A band-filling lower bound for the infinite-U Hubbard model on the honeycomb bilayer at n = 7/8

Spin-½ electrons move on an infinite two-dimensional lattice with sites A, B, C and D in each cell, and the operators c are projected so that no site is doubly occupied. Each cell's bonds, with the far end's cell offset in brackets, are of two types:
  α: A–B, C–D, B–A(1,0), D–C(1,0), B–A(0,1), D–C(0,1), with t = 1
  β (between the layers): A–C, B–D, with t = 0.7
Each site has four bonds.

  H = −Σ_bonds t T_ij,

with T_ij = Σ_σ (c†_iσ c_jσ + h.c.) and n_i = n_i↑ + n_i↓. There are n = 7/8 electrons per site, or 7/2 per cell, and e is the ground-state energy per site. How well does Pauli's principle for the projected operators bound e?

Bounds are rounded outwards (lower ones down, upper ones up), and a tiny safety margin can shift even round values. Gaps and percentages come from the printed numbers.

All sites are equivalent, so a ground state averaged over lattice symmetries and spin rotations has ⟨n_iσ⟩ = 7/16. The projected operators obey {c_iσ, c†_jσ} = δ_ij (1 − n_i,−σ), so a level ε of the hopping matrix holds at most 9/16 of an electron of each spin. For any μ,
  e ≥ 0.875μ + 2 avg f(ε), with f = min(0, τ) and τ = (9/16)(ε − μ),
where avg is the mean over the levels.

At wave vector k the levels solve ε⁴ − (6.98 + 4 cos k₁ + 4 cos k₂ + 4 cos(k₁ − k₂))ε² + 12.3001 + 14.04 cos k₁ + 14.04 cos k₂ + 2 cos 2k₁ + 4 cos(k₁ + k₂) + 14.04 cos(k₁ − k₂) + 2 cos 2k₂ + 4 cos(2k₁ − k₂) + 4 cos(k₁ − 2k₂) + 2 cos(2k₁ − 2k₂) = 0. Let w sum the products of t over the walks of j steps from A to each site. By j:
    1: 1 on B(−1,0), B(0,−1), B; 0.7 on C. Σw² = 3.49.
    2: 3.49 on A; 1.4 on D(−1,0), D(0,−1), D; 1 on A(−1,0), A(−1,1), A(0,−1), A(0,1), A(1,−1), A(1,0). Σw² = 24.0601.
    3: 6.643 on C; 6.47 on B(−1,0), B(0,−1), B; 2.1 on C(−1,0), C(−1,1), C(0,−1), C(0,1), C(1,−1), C(1,0); 2 on B(−1,−1), B(−1,1), B(1,−1); 1 on B(−2,0), B(−2,1), B(0,−2), B(0,1), B(1,−2), B(1,0). Σw² ≈ 214.17.
    4: 24.0601 on A; 15.372 on 3 sites; 10.94 on 6 sites; 5.6 on 3 sites; 2.8 on 6 sites; 2 on 6 sites; 1 on 6 sites. Σw² ≈ 2177.0.
The moment M_j = avg ε^j is (−1)^j w at the start, and M_2j = Σw². So M_2 = 3.49, M_4 = 24.0601, M_6 ≈ 214.17 and M_8 ≈ 2177.0, and odd ones vanish. Numbers marked ≈ are rounded from exact fractions, which the later steps use.

A site's |t| add up to 3.7, so x = ε/3.7 lies in [−1, 1], and any polynomial p(x) ≤ f there gives a bound. It suffices that p ≤ 0 and p ≤ τ, which exact root isolation confirms. The mean of x^j is M_j/3.7^j, shown rounded where it is long.
  μ = 1.3: τ = 0.5625ε − 0.73125, p = −0.846x² + 1.635x − 0.791, and 1.1375 + 2(−0.791 − 0.846 × 0.25493) gives e ≥ −0.8759.
  μ = 1.9: τ = 0.5625ε − 1.06875, p = −0.508x⁴ − 0.629x³ − 0.152x² + 2.108x − 1.07, and 1.6625 + 2(−1.07 − 0.152 × 0.25493 − 0.508 × 0.12838) gives e ≥ −0.6855.
  μ = 1.7: τ = 0.5625ε − 0.95625, p = 0.937x⁶ + 0.444x⁵ − 1.49x⁴ − 1.078x³ − 0.003x² + 2.153x − 0.964, and 1.4875 + 2(−0.964 − 0.003 × 0.25493 − 1.49 × 0.12838 + 0.937 × 0.083474) gives e ≥ −0.6682.
For the last, with each entry rounded from its exact value:
ε | τ | f | p
−3.7 | −3.038 | −3.038 | −3.039
−2.775 | −2.517 | −2.517 | −2.536
−1.85 | −1.997 | −1.997 | −1.999
−0.925 | −1.477 | −1.477 | −1.492
0 | −0.956 | −0.956 | −0.964
0.925 | −0.436 | −0.436 | −0.448
1.85 | 0.084 | 0 | −0.088
2.775 | 0.605 | 0 | −0.005
3.7 | 1.125 | 0 | −0.001

Upper bounds come from trial states. Uncorrelated sites, filled at random, have energy 0. A Fermi sea with one fixed spin direction on each site (a net spin of 0.44 per site) gives e ≤ −0.3611. Separate strips holding 7/8 of the bonds, in matrix-product states of bond dimension 50, give e ≤ −0.3438. A gap is the distance from a lower bound to −0.3611, relative to the energy 0.3611 gained over the uncorrelated sites.

Higher degrees use longer walks:
highest degree allowed | μ | lower bound | gap | seconds
2 | 1.3 | −0.8759 | 143% | 0.1
4 | 1.9 | −0.6855 | 90% | <0.1
6 | 1.7 | −0.6682 | 85% | <0.1
8 | 1.88 | −0.6545 | 81% | 0.1
12 | 1.73 | −0.6372 | 76% | 0.1
16 | 1.76 | −0.6307 | 75% | 0.2
24 | 1.74 | −0.6261 | 73% | 0.4

Without the projection, the degree-24 bound on the free band is −1.5852, a gap of 339%. The table's last row closes 78% of that.

Anderson's bound instead spreads one cell of H − μN over equivalent terms of an operator h on the sites A00 B00 C00 D00 A01 C01, numbered from 1, and takes its lowest level over all particle numbers. Sites are named by position, so B10 is site B of cell (1,0). The best weights, at μ = 3.7, round to
  h = −6(T_12 + T_25 + T_34 + T_46)/4 − 1.27(T_13 + T_56)/2 − 0.13 T_24 − 8.54(n_1 + n_3 + n_5 + n_6)/4 − 6.26(n_2 + n_4)/2.
With 0, 1, 2, … electrons the lowest levels are about 0.00, −5.15, −9.77, −12.42, −14.17, −14.800, −14.800. The proved minimum gives e ≥ [−14.8001 + 3.7 × 3.5]/4 ≥ −0.4626.
Below, n varies, and new upper bounds are from mean-field states.
n | no projection | degree 24 | cluster | upper bound
1/8 | −0.4110 | −0.4075 | −0.4626 | −0.3611
1/4 | −0.7284 | −0.7055 | −0.8442 | −0.5985
1/2 | −1.2066 | −1.0785 | −1.1365 | −0.7983
3/4 | −1.5165 | −0.9692 | −0.8295 | −0.5985
7/8 | −1.5852 | −0.6261 | −0.4626 | −0.3611
The cluster beats the degree-24 bound at n = 3/4 and 7/8.

Result: −0.4626 ≤ e ≤ −0.3611, a gap of 28%. The lower bound comes from the cluster, as worked above.